Building a superpotential for an attractive power law in two dimensions, one function at a time

In the continuum in two dimensions, H = −∇² + V(r) (ħ = 1, mass ½), with V(r) = −1/r^(5/4). Bound the lowest level E with m = 0 and with |m| = 2 by factorizing H. Errors are relative to the binding energy.

Bounds are rounded outwards (lower ones down, upper ones up). Errors come from the printed numbers, unless stated otherwise.

For m = 0 and any φ(r), let A = d/dr − 1/(2r) + φ. On reduced radial functions H = A†A + L, where L = V + φ′ + φ/r − φ², so E ≥ inf L (Barta), as A†A ≥ 0. If the solution of Au = 0 has a finite norm and energy, it gives the upper bound ⟨L⟩. Maximizing inf L is a convex problem. Of 29 candidate terms, each step adds the one that does best and can be rounded and proved in interval arithmetic, with near ties going to the shorter formula. A few of the others, picked by rank, are compared with it, using unrounded and uncertified optima. The tables give each step's bounds, L at a few radii, and the time to round and prove the lower bound. Errors are measured from the middle of the node count's interval.

1. Alone, 1/r^(1/4) leaves an error of 48%. Using 1/√r instead would make it 9.9 times as large. With φ = 1.7/r^(1/4), L = 0.275/r^(5/4) − 2.89/√r ≥ −4.52, tightest at r ≈ 0.15. Here u = √r exp(−34r^(3/4)/15).
2. Adding r/√(0.04 + r²) removes 82% of the error. That gain would be 98% as large with r e^(−2r), 75% with r e^(−4r²) and 2.3% with 1/r^(5/8). With φ = 1.41/r^(1/4) + 0.41r/√(0.04 + r²), L = 0.0575/r^(5/4) − 1.9881/√r + 0.82/√(0.04 + r²) − 1.1562r^(3/4)/√(0.04 + r²) − 0.1681r²/(0.04 + r²) − 0.41r²/(0.04 + r²)^(3/2) ≥ −3.32, tightest at r ≈ 0.035 and 0.34. Here u = √r exp(−1.88r^(3/4) − 0.41√(0.04 + r²)).
3. Adding r/(4 + r²) removes 56% of the error. That gain would be 99% as large with r e^(−0.25r²), 31% with a constant and 1.4% with 1/r^(5/8). With φ = 1.44/r^(1/4) + 0.27r/√(0.04 + r²) + 1.44r/(4 + r²), L = 0.08/r^(5/4) − 2.0736/√r + 0.54/√(0.04 + r²) − 0.7776r^(3/4)/√(0.04 + r²) − 0.0729r²/(0.04 + r²) + 2.88/(4 + r²) − 4.1472r^(3/4)/(4 + r²) − 0.27r²/(0.04 + r²)^(3/2) − 0.7776r²/((4 + r²)√(0.04 + r²)) − 4.9536r²/(4 + r²)² ≥ −3.17, tightest at r ≈ 0.058, 0.37 and 1.2.

A validated node count gives −3.05247 < E < −3.05246.
step | lower | error | upper | error | L(0.02) | L(0.15) | L(0.39) | L(0.82) | L(2) | time
1 | −4.52 | 48% | −2.991 | 2.0% | 16.13 | −4.52 | −3.74 | −2.84 | −1.93 | 9 ms
2 | −3.32 | 8.8% | −3.0444 | 0.26% | −2.66 | −3.00 | −3.30 | −2.95 | −2.31 | 30 ms
3 | −3.17 | 3.9% | −3.0502 | 0.074% | −0.89 | −3.06 | −3.16 | −3.15 | −3.03 | 50 ms

Refitting without one term multiplies the final unrounded error by ∞ (1/r^(1/4)), 5.9 (r/√(0.04 + r²)) and 2.4 (r/(4 + r²)). At step 3 the dual optimum (uncertified), the lowest-energy distribution that these terms can't rule out, puts probabilities 0.1645, 0.6484 and 0.1871 at r ≈ 0.0544, 0.382 and 1.15. Its ⟨r⟩ ≈ 0.472 and ⟨V⟩ ≈ −8.58 compare with the true 0.481 and −8.14.

For |m| = 2, L = V + φ′ + 5φ/r − φ².

1. Alone, 1/r^(1/4) leaves an error of 8.2%. Using 1/√r instead would make it 3.7 times as large, and using 1/r^(5/8) instead would make it 5.2 times as large. With φ = 0.26/r^(1/4), L = 0.235/r^(5/4) − 0.0676/√r ≥ −0.0096, tightest at r ≈ 18. Here u = r^(5/2) exp(−26r^(3/4)/75).
2. Adding r e^(−0.02r) removes 93% of the error. That gain would be 98% as large with r/(2500 + r²). With φ = 0.227/r^(1/4) + 0.001154r e^(−0.02r), L = 0.07825/r^(5/4) − 0.051529/√r + 0.006924e^(−0.02r) − 0.000523916r^(3/4) e^(−0.02r) − 0.00002308r e^(−0.02r) − 0.000001331716r²e^(−0.04r) ≥ −0.008921, tightest at r ≈ 11 and 29. Here u = r^(5/2) exp(−227r^(3/4)/750 + 2.885e^(−0.02r) + 0.0577r e^(−0.02r)).
3. Adding r e^(−0.0004r²) removes 74% of the error. That gain would be 32% as large with r/√(10000 + r²). With φ = 0.2243/r^(1/4) + 0.00195r e^(−0.02r) − 0.000542r e^(−0.0004r²), φ′ = −0.056075/r^(5/4) + 0.000039(50 − r)e^(−0.02r) + 0.0000004336(r² − 1250)e^(−0.0004r²) and L ≥ −0.008885, tightest at r ≈ 26.

A validated node count gives −0.0088723676 < E < −0.0088723675.
step | lower | error | upper | error | L(6) | L(14) | L(24) | L(37) | L(60) | time
1 | −0.0096 | 8.2% | −0.008821 | 0.58% | −0.00257 | −0.00939 | −0.00937 | −0.00854 | −0.00732 | 7 ms
2 | −0.008921 | 0.55% | −0.0088702 | 0.024% | −0.008505 | −0.008908 | −0.008913 | −0.008883 | −0.008352 | 30 ms
3 | −0.008885 | 0.14% | −0.008872318 | 0.00056% | −0.008700 | −0.008872 | −0.008884 | −0.008871 | −0.008881 | 50 ms

At step 3 the dual optimum (uncertified), the lowest-energy distribution that these terms can't rule out, puts probabilities 0.174, 0.767 and 0.059 at r ≈ 9.67, 25.9 and 58.5. Its ⟨r⟩ ≈ 25.0 and ⟨V⟩ ≈ −0.0237 compare with the true 25.4 and −0.0237.

These factorizations alone put the excitation energy between 3.04 and 3.17.